Cutting a C₂₃H₁₇ anion with four hexagons into fragments: lower bounds in the Hubbard model

The neutral parent is C₂₃H₁₇, with the SMILES [CH2]c1c2ccccc2c(C=Cc2ccccc2)c2ccccc12. Its 23 carbons, numbered in that order, have one π orbital each, and the 26 bonds are 1–2–…–17, 18–19–20–21–22–23, 2–23, 3–8, 9–18, 12–17 and 18–23. The Hamiltonian is H = −t Σ hᵢⱼ + U Σ nᵢ↑nᵢ↓, where hᵢⱼ = Σσ (c†ᵢσ cⱼσ + h.c.) hops along a bond. Here t = 1 and U = 3, so energies are in units of t.

We bound E₀, the lowest energy of this finite lattice model with 24 π electrons, using interacting pieces of at most six atoms.

Bounds are rounded outwards (lower ones down, upper ones up, after a tiny safety margin that can shift even round values), unless marked “about”. Gaps and percentages come from the printed numbers.

From above, the best determinant found, which breaks spin symmetry with |n↑ − n↓| up to 0.78, gives −13.039 and a matrix-product state of bond dimension 300 gives E₀ ≤ −15.814, with a hopping energy of −28.0. For a lower bound, put xᵢ = nᵢ − 1 and qᵢ = xᵢ²/2. Since Σxᵢ = 1, the on-site terms equal 3Σqᵢ + 1.5, and any multiple μ(Σxᵢ − 1) can be subtracted. If H is cut into pieces, E₀ is at least the sum of their lowest eigenvalues, each taken over all electron numbers N and spins S (Anderson's bound).

Start with the bonds. Each term is shared equally among those of the 26 pieces that contain it. Here μ = 2.4, which leaves a constant of 3.9. Like pieces share a row.

piece | how many | N, S | energy ≥
−h₁₂ + 3q₁ + q₂ − 2.4x₁ − 0.8x₂ | 1 | 3, 1/2 | −1.645
−h₂₃ + q₂ + q₃ − 0.8(x₂ + x₃) | 6 | 2, 0 | −1.562
−h₃₄ + q₃ + 1.5q₄ − 0.8x₃ − 1.2x₄ | 8 | 2, 0 | −1.492
−h₄₅ + 1.5(q₄ + q₅) − 1.2(x₄ + x₅) | 11 | 3, 1/2 | −1.451

So E₀ ≥ 3.9 − 1.645 − 6×1.562 − 8×1.492 − 11×1.451 = −35.014. The pieces' ground states disagree: ⟨q₄⟩ is 0.181 in {3, 4} but 0.250 in {4, 5} (the symmetry-averaged trial state has 0.149). Moving a little of a term to the piece where it contributes the higher energy raises the sum.

The next table tunes the shares, then adds a free-electron piece that spans the whole graph (its minimum is −Σ|one-electron levels|), and then lets overlapping pieces trade terms Sᵢ·Sⱼ, xᵢxⱼ and longer hops that cancel in the sum. Each entry has its own tuned μ. A piece that lies inside a larger one is dropped. A linking piece is a bond that those rings miss, with its neighbours if that makes at most six.

pieces | how many | atoms in each | equal | tuned | free piece | trades | gap/hopping energy | seconds
bonds | 26 | 2 | −34.31 | −34.14 | −24.55 | −24.55 | 31% | 3.8
stars (an atom and its neighbours) | 22 | 3–4 | −20.76 | −19.10 | −19.10 | −18.94 | 11% | 6.2
connected triples | 36 | 3 | −23.02 | −21.74 | −20.56 | −20.21 | 16% | 9.1
hexagons with linking pieces | 8 | 4–6 | −19.26 | −17.91 | −17.77 | −17.52 | 6.1% | 20
connected sets of four | 58 | 4 | −23.07 | −18.53 | −18.53 | −17.83 | 7.2% | 41
bonds with all their neighbours | 25 | 4–6 | −20.67 | −18.25 | −18.25 | −17.35 | 5.5% | 51

For the bonds with all their neighbours, the three steps remove 50%, 0% and 19% of the equal shares' gap. Without the free piece, the tuned bonds do worse than simply dropping U, which gives about −31.29.

Here is a whole certificate on the hexagons with linking pieces, with the shares from the column “free piece” rounded. Here μ = 0.95, which leaves a constant of 2.45. Two pieces are left with no terms. Copies are images under the symmetries of H. A piece's slack is its mean in the symmetry-averaged trial state less its bound.

piece | copies | N, S | energy ≥ | slack
−0.95h₁₂ − 0.7(h₂₃ + h₂,₂₃) + 3(q₁ + q₂) + 0.55(q₃ + q₂₃) − 0.95x₁ − 0.9x₂ − 0.15(x₃ + x₂₃) | 1 | 4, 1 | −1.713 | 0.268
−0.8(h₃₄ + h₇₈) − 0.65h₃₈ − 0.95(h₄₅ + h₆₇) − h₅₆ + 2.45q₃ + 3(q₄ + q₅ + q₆ + q₇) + 2.4q₈ − 0.8(x₃ + x₈) − 0.95(x₄ + x₅ + x₆ + x₇) | 2 | 6, 0 | −3.617 | 0.264
−0.65(h₈₉ + h₉,₁₈) − 0.85h₉,₁₀ − 0.35h₁₀,₁₁ + 0.6(q₈ + q₁₈) + 3q₉ + 2.05q₁₀ + 0.4q₁₁ − 0.15(x₈ + x₁₈) − 0.85x₉ − 0.55x₁₀ − 0.25x₁₁ | 1 | 6, 0 | −1.865 | 0.347
−0.6h₁₀,₁₁ − 0.95h₁₁,₁₂ − 0.4(h₁₂,₁₃ + h₁₂,₁₇) + 0.95q₁₀ + 2.6q₁₁ + 2q₁₂ + 0.35(q₁₃ + q₁₇) − 0.35x₁₀ − 0.7x₁₁ − 0.45x₁₂ − 0.05(x₁₃ + x₁₇) | 1 | 5, 1/2 | −1.835 | 0.282
−0.6(h₁₂,₁₃ + h₁₂,₁₇) − (h₁₃,₁₄ + h₁₄,₁₅ + h₁₅,₁₆ + h₁₆,₁₇) + q₁₂ + 2.65(q₁₃ + q₁₇) + 3(q₁₄ + q₁₅ + q₁₆) − 0.5x₁₂ − 0.9(x₁₃ + x₁₇) − 0.95(x₁₄ + x₁₅ + x₁₆) | 1 | 6, 0 | −3.930 | 0.109
−0.05(h₁₂ + h₄₅ + h₆₇ + h₁₀,₁₁ + h₁₁,₁₂ + h₁₉,₂₀ + h₂₁,₂₂) − 0.3(h₂₃ + h₂,₂₃) − 0.2(h₃₄ + h₇₈ + h₁₈,₁₉ + h₂₂,₂₃) − 0.35(h₃₈ + h₈₉ + h₉,₁₈ + h₁₈,₂₃) − 0.15h₉,₁₀ − 0.05(x₂ + x₁₀) − 0.1x₉ | 1 | free | −3.716 | 0.495

So E₀ ≥ 2.45 − 1.713 − 2×3.617 − 1.865 − 1.835 − 3.930 − 3.716 = −17.843. The slacks of all copies add up to 2.029, which is this certificate's gap, and 26% of that lies in the piece on {3, 4, 5, 6, 7, 8} and its image. The best entry in the table of all the cuts gives −17.35 ≤ E₀ ≤ −15.814.